One electron on the bare nuclei of C₄H₃F₃ (SMILES C=C=CC(F)(F)F)

The 10 nuclei of C₄H₃F₃ are fixed by this idealized Z-matrix, in bohr and degrees:
C1
C2 C1 2.45
C3 C2 2.45 C1 180
C4 C3 2.8 C2 126
F5 C4 2.55 C3 111 C2 180
F6 C4 2.55 C3 112 C2 −60
F7 C4 2.55 C3 112 C2 60
H8 C1 2.05 C2 121 C4 90
H9 C1 2.05 C2 121 H8 180
H10 C3 2.05 C2 119 C4 180
One nonrelativistic electron in ℝ³ has H = −½Δ − Σ Zᵢ/rᵢ in atomic units. We enclose the deepest levels of this ion, C₄H₃F₃⁵³⁺.

Bounds are rounded outwards (lower ones down, upper ones up). Percentages come from the printed numbers.

Near a nucleus Z, the other 9 attract by Φ + U₁ + U₂ + …, where the multipole Uₗ has the angular mean square (Mₗrˡ)²/(2l+1), so M₁ is the field. Its 1s level should be near e = −Z²/2 − Φ. Distances are shown rounded, but all sums use them unrounded.
F5: Φ = 6/9.15 + 6/6.75 + 6/4.41 + 6/2.55 + 2×9/4.11 + 2×1/10.3 + 1/4.61 ≈ 10.048, so e ≈ −50.548. The fields, 0.92 from C4, 0.53 from F6, 0.53 from F7, 0.31 from C3 and 5 more, combine to M₁ = 2.25; M₂ = 0.537 and M₃ = 0.151.
F6 and F7: Φ = 6/7.48 + 6/5.64 + 6/4.44 + 6/2.55 + 9/4.11 + 9/4.10 + 1/8.12 + 1/8.96 + 1/5.90 ≈ 10.363, so e ≈ −50.863. The fields at F6, 0.92 from C4, 0.54 from F7, 0.53 from F5, 0.30 from C3 and 5 more, combine to M₁ = 2.22; M₂ = 0.516 and M₃ = 0.148.

Cutting space into disjoint balls and their exterior, with Neumann conditions, lowers every level. For a nucleus alone in a ball of radius d, the slopes of hydrogen's regular s and p solutions at Zd give floors, in units of Z²: F (d = 1.1) has its first two levels above −0.501×81 and −0.142×81; C (d = 0.7) has no level under −0.522×36; H (d = 0.6) has no level under −2.557. In C4's ball the others attract by at most Σ Z/(distance − 0.7) ≈ 6/6.23 + 6/3.98 + 6/2.1 + 3×9/1.85 + 2×1/7.42 + 1/3.41, which rounds up to 20.5. The exterior's potential is harmonic, so it is lowest on some ball's surface. For each ball, here are that attraction, the floors under its first two levels, and the floor under the potential on its surface.
ball | others | first | second | surface
C1 | 11.3 | −30.1 | – | −19.9
C2 | 14.5 | −33.3 | – | −23.1
C3 | 16.1 | −34.9 | – | −24.7
C4 | 20.5 | −39.3 | – | −29.1
F5 | 14.3 | −54.9 | −25.9 | −22.5
F6, F7 | 14.7 | −55.3 | −26.3 | −22.9
H10 (the worst H) | 14.7 | −17.3 | – | −16.4
So at most 3 levels lie under ρ = −39.3, set by C4's first level, and the ground energy is at least −55.3, against −1458 for the united atom. The balls tried give no ρ a full hartree above the 1s levels of C, so those aren't enclosed.

With that count, Temple's lower bound lies about σ²/(−39.3 − e) under the energy of a trial function with variance σ². A plain 1s has σ² ≈ M₁²/Z² + 9M₂²/2Z⁴ + 45M₃²/Z⁶. The factor 1 + Σ Uₗ(1/(lZ²) + r/((l+1)Z)), over l ≤ L, cancels those multipoles and gains about 9M₁²/4Z⁴ + 15M₂²/2Z⁶ + 525M₃²/8Z⁸.
F5: σ² ≈ 2.25²/81 + 0.537²/1458 + 0.151²/11810 ≈ 0.063, and with every remainder bounded it is at most 0.063, costing 0.063/11.2 = 0.0056. Polarizing gains 0.0017 + 4.1×10⁻⁶ + 3.5×10⁻⁸, and leaves σ² ≤ 0.00031, 2.6×10⁻⁵, 2.3×10⁻⁵ for L = 1, 2, 3.
F6 and F7: σ² ≈ 2.22²/81 + 0.516²/1458 + 0.148²/11810 ≈ 0.061, and with every remainder bounded it is at most 0.061, costing 0.061/11.6 = 0.0053. Polarizing gains 0.0017 + 3.8×10⁻⁶ + 3.3×10⁻⁸, and leaves σ² ≤ 0.00029, 2.5×10⁻⁵, 2.2×10⁻⁵ for L = 1, 2, 3.

Lehmann's method treats the 3 functions together: if (H−λ)(H−ρ) is negative on the span of m of them, m levels lie between λ and ρ. Terms between sites are bounded by Cauchy–Schwarz. This and Ritz's upper bounds take 0.3 s of interval arithmetic. The table has each level's enclosure without polarization, its widths before rounding as L grows, and the best enclosure.
level | near | L=0 | widths at L=1, 2, 3 | best | width/Φ
1 | F6/F7 | [−50.8681, −50.8627] | 2×10⁻⁵, 2×10⁻⁶, 2×10⁻⁶ | [−50.864418, −50.864415] | 3×10⁻⁵%
2 | F6/F7 | [−50.8681, −50.8627] | 2×10⁻⁵, 2×10⁻⁶, 2×10⁻⁶ | [−50.864418, −50.864415] | 3×10⁻⁵%
3 | F5 | [−50.5534, −50.5477] | 3×10⁻⁵, 2×10⁻⁶, 2×10⁻⁶ | [−50.549491, −50.549489] | 2×10⁻⁵%

F6 and F7, 4.10 apart, have an element of H − e of at most 2×10⁻⁹ between their functions. Levels 1 and 2 aren't resolved, and differ by at most 3.0×10⁻⁶. The F levels spread over at least 0.314, from F6/F7 up to F5. To more digits F5's e is in [−50.5477475, −50.5477474], so level 3 lies between 0.00174 and 0.00175 below it. The balls' −55.3 was 8.7% too low.